The size of the ground state of a string-breaking potential for strangeonium, from energies alone

In the continuum in three dimensions, H = −2∇² + V(r), in GeV and GeV⁻¹, for two quarks of mass 0.5, with V(r) = −0.5/r + 4(1 − e^(−0.05r)). Without its wavefunction, bound the ground state's kinetic energy ⟨T⟩, ⟨r²⟩, ⟨1/r⟩, the density at the origin, and the polarizability α, defined by the second-order shift −½αF² under a potential Fz. Each gap is relative to the middle of its interval.

Bounds are rounded outwards (lower ones down, upper ones up), and the least transition energy Δ is rounded down. Gaps and other percentages come from the printed numbers.

Validated node counts give 0.7458665 < E < 0.7458666 for the ground state, and put the lowest p level above 1.2074627. So every dipole transition costs at least Δ = 0.461596. The Thomas–Reiche–Kuhn sum Σ(Eₙ − E)|⟨n|z|0⟩|² = 2 then gives ⟨r²⟩ ≤ 6/Δ ≤ 12.999 and ⟨T⟩ ≥ 3Δ/4 ≥ 0.34619 (Bertlmann–Martin).

For any f, the ground-state energy E(δ) of H + δf is concave in δ, with slope ⟨f⟩ at 0. So ⟨f⟩ lies between (E(δ) − E)/δ and (E − E(−δ))/δ, which need only lower bounds on E(±δ) and the upper bound on E. A numerical wavefunction was used to choose the size of δ, but any δ gives valid bounds.

For f = T, which changes the mass:
δ | E(δ) above | lower | E(−δ) above | upper | gap
0.1 | 0.78128 | 0.354 | 0.70720 | 0.387 | 8.9%
0.02 | 0.7531894 | 0.3661 | 0.7384146 | 0.3726 | 1.8%
0.004 | 0.7473413 | 0.3686 | 0.7443866 | 0.3700 | 0.38%

For f = r², H − δf is unbounded below, which gives no upper bound:
δ | E(δ) above | lower
0.005 | 0.805017 | 11.83
0.001 | 0.758361 | 12.49
0.0002 | 0.7483970 | 12.652

For f = 1/r:
δ | E(δ) above | lower | E(−δ) above | upper | gap
0.1 | 0.78695 | 0.410 | 0.70359 | 0.423 | 3.1%
0.02 | 0.7541773 | 0.4155 | 0.7375083 | 0.4180 | 0.60%
0.004 | 0.7475325 | 0.41647 | 0.7441987 | 0.41698 | 0.12%

For f = V′ = 0.5/r² + 0.2e^(−0.05r):
δ | E(δ) above | lower | E(−δ) above | upper | gap
0.05 | 0.7616603 | 0.3158 | 0.7297936 | 0.3215 | 1.8%
0.01 | 0.7490469 | 0.3180 | 0.7426750 | 0.3192 | 0.38%
0.002 | 0.7465035 | 0.31845 | 0.7452291 | 0.31875 | 0.094%

From ⟨T⟩ ≤ 0.37, Heisenberg's inequality gives ⟨r²⟩ ≥ 4.5/⟨T⟩ ≥ 12.162, and its Coulomb version gives ⟨1/r⟩ ≤ √(⟨T⟩/2) ≤ 0.43012. The first is exact for a Gaussian and the second for an exponential. At the uncertified true values, ⟨T⟩ ≈ 0.36933, ⟨r²⟩ ≈ 12.693 and ⟨1/r⟩ ≈ 0.41672, these two inequalities miss by 4.0% and 3.1%, while the sum rule misses ⟨r²⟩ by 2.4% and ⟨T⟩ by 6.3%.

Altogether 12.652 ≤ ⟨r²⟩ ≤ 12.999. Since α = 2Σ|⟨n|z|0⟩|²/(Eₙ − E), Cauchy–Schwarz with the sum rule gives α ≥ ⟨r²⟩²/9 ≥ 17.78 (Kirkwood), and replacing each denominator by Δ gives α ≤ 2⟨r²⟩/(3Δ) ≤ 18.78. By Schwinger's identity, |ψ(0)|² = ⟨V′⟩/(8π) is between 0.012670 and 0.012683.

The same steps for other parameters, each with its own small δ:
- V = −0.5/r + 2(1 − e^(−0.1r)) has Δ = 0.39875 and 0.2990 ≤ ⟨T⟩ ≤ 0.3273, so 13.74 ≤ ⟨r²⟩ ≤ 15.05, which miss the uncertified 14.535 by 5.5% and 3.5%. Concavity gives ⟨r²⟩ ≥ 14.50, so 23.3 ≤ α ≤ 25.2.
- V = −0.5/r + (1 − e^(−0.2r)) has Δ = 0.27536 and 0.2065 ≤ ⟨T⟩ ≤ 0.2468, so 18.23 ≤ ⟨r²⟩ ≤ 21.79, which miss the uncertified 20.081 by 9.2% and 8.5%. Concavity gives ⟨r²⟩ ≥ 19.98, so 44.3 ≤ α ≤ 52.8.